Moment bounds for a dimer of face-sharing t₂g ions with seven electrons

The cluster has six orbitals and seven electrons, with model parameters in eV:
- ion A: orbitals a, e and e′ at ε = 0; U = 2, J = 0.3
- ion B: orbitals a, e and e′ at ε = −0.5; U = 2, J = 0.3
Each atom has Σ εᵢnᵢ + U Σ nᵢ↑nᵢ↓, plus Kanamori's (U − 5J/2)nᵢnⱼ − 2J Sᵢ·Sⱼ + J(c†ᵢ↑c†ᵢ↓cⱼ↓cⱼ↑ + h.c.) for each pair of its orbitals. The hopping −t Σσ (c†ᵢσ cⱼσ + h.c.) has t = 1.4 for A(a)–B(a); t = −0.35 for A(e)–B(e) and A(e′)–B(e′).

E(S) is this finite model's lowest energy with total spin S, measured from 9.4 eV, the rounded minimum without hopping. Do high-degree operators on single atoms or bilinears between atoms give the better lower bound?

Bounds are rounded outwards (lower ones down, upper ones up). Gaps and percentages come from the printed numbers.

Writing n(s) for n electrons with spin s, the interacting atoms have these lowest energies at and near their fillings:
- A: 2(0) at 1.7; 2(1) at 1.1; 3(1/2) at 4.2; 3(3/2) at 3.3; 4(0) at 8.7; 4(1) at 8.1
- B: 3(1/2) at 2.7; 3(3/2) at 1.8; 4(0) at 6.7; 4(1) at 6.1; 5(1/2) at 11.5

Without hopping, a lowest state has 3(3/2) on A and 4(1) on B, at 3.3 + 6.1. With it, numerical eigenvectors give E(1/2) ≤ −2.0630, E(3/2) ≤ −1.8402 and E(5/2) ≤ −1.1721. For certified lower bounds we minimize ⟨H⟩ over symmetric moments that make ⟨X†Y⟩ positive semidefinite for X and Y in one list for the whole cluster, in a state annihilated by Σnᵢ − 7, by the total Sᶻ − S and S⁺, and by operators that lead to an impossible sector. The list always has 1, c, c† and the bilinears within each atom.

One route adds the bilinears between atoms, which gives the D, Q and G conditions. The other makes each interacting atom's density matrix positive, and adds the spin-½ parts of its cubic operators c†cc and quintic ones c†c†ccc, with adjoints, in which just one orbital, a hopping one, appears an odd number of times. For example, with A's orbitals numbered in order, the commutator of c₁↑ with that atom's energy is 2n₁↓c₁↑ + 1.1n₂↑c₁↑ + 1.4n₂↓c₁↑ − 0.3S⁻₂c₁↓ + 0.3c†₁↓c₂↓c₂↑ + 1.1n₃↑c₁↑ + 1.4n₃↓c₁↑ − 0.3S⁻₃c₁↓ + 0.3c†₁↓c₃↓c₃↑. Spin dressing adds Sᶻc↑ + S⁻c↓, with an ion's spin and another atom's hopping electron.

constraints | moments for each S | seconds | E(1/2) ≥ | E(3/2) ≥ | E(5/2) ≥ | gap/|E(1/2)|
atomic density matrices | 176, 176, 176 | 0.8 | −3.647 | −2.716 | −1.1722 | 77%
those + cubic | 368, 368, 368 | 1.6 | −2.354 | −1.994 | −1.1722 | 14%
those + cubic + quintic | 2368, 2368, 2368 | 93 | −2.293 | −1.943 | −1.1722 | 11%
DQG | 156, 156, 156 | 0.4 | −2.196 | −1.8596 | −1.1722 | 6.4%
DQG + atomic density matrices | 232, 232, 232 | 1.2 | −2.193 | −1.8550 | −1.1722 | 6.3%
both routes | 2380, 2380, 2380 | 89 | −2.1228 | −1.8440 | −1.1722 | 2.9%
both + spin dressing | 2592, 2592, 2592 | 117 | −2.1170 | −1.8437 | −1.1722 | 2.6%

For the doublet, which hopping takes down to −2.06 eV, the atomic route leaves 1.7 times the gap that DQG does. The trial states put the quartet 222.8 meV above the doublet, and the table proves at least 219.3 meV. These are some uncertified optimal moments for S = 1/2, each rounded on its own, where a hop is Σσ (c†c + h.c.).

mean of | first row | with cubic | DQG | last row | trial state, symmetrized
electrons in A(a) | 1.000 | 1.032 | 1.002 | 1.005 | 1.009
electrons in A(e) | 1.146 | 1.152 | 1.163 | 1.146 | 1.137
electrons in B(a) | 1.000 | 1.093 | 1.030 | 1.006 | 0.994
electrons in B(e) | 1.354 | 1.286 | 1.321 | 1.348 | 1.361
spin squared on A | 3.198 | 2.309 | 2.237 | 2.153 | 2.180
spin squared on B | 2.511 | 1.958 | 1.806 | 1.631 | 1.569
hop A(a)–B(a) | 1.993 | 1.726 | 1.774 | 1.794 | 1.812
hop A(e)–B(e) | −1.450 | −1.204 | −0.945 | −1.024 | −0.999
spin product of A and B | −2.479 | −1.758 | −1.647 | −1.517 | −1.500

Scaling every hopping changes the comparison as follows, leaving out S = 5/2 (within 1 meV throughout).

S | factor | E(S) ≤ | with cubic | gap | DQG | gap
1/2 | 0.25 | −0.1644 | −0.278 | 69% | −0.286 | 74%
1/2 | 0.5 | −0.6254 | −0.848 | 36% | −0.784 | 25%
1/2 | 2 | −5.5505 | −5.824 | 4.9% | −5.6206 | 1.3%
1/2 | 4 | −12.9882 | −13.206 | 1.7% | −13.0256 | 0.29%
3/2 | 0.25 | −0.1473 | −0.266 | 81% | −0.2250 | 53%
3/2 | 0.5 | −0.5314 | −0.763 | 44% | −0.6063 | 14%
3/2 | 2 | −4.8267 | −4.8846 | 1.2% | −4.8314 | 0.097%
3/2 | 4 | −11.0255 | −11.0508 | 0.23% | −11.0268 | 0.012%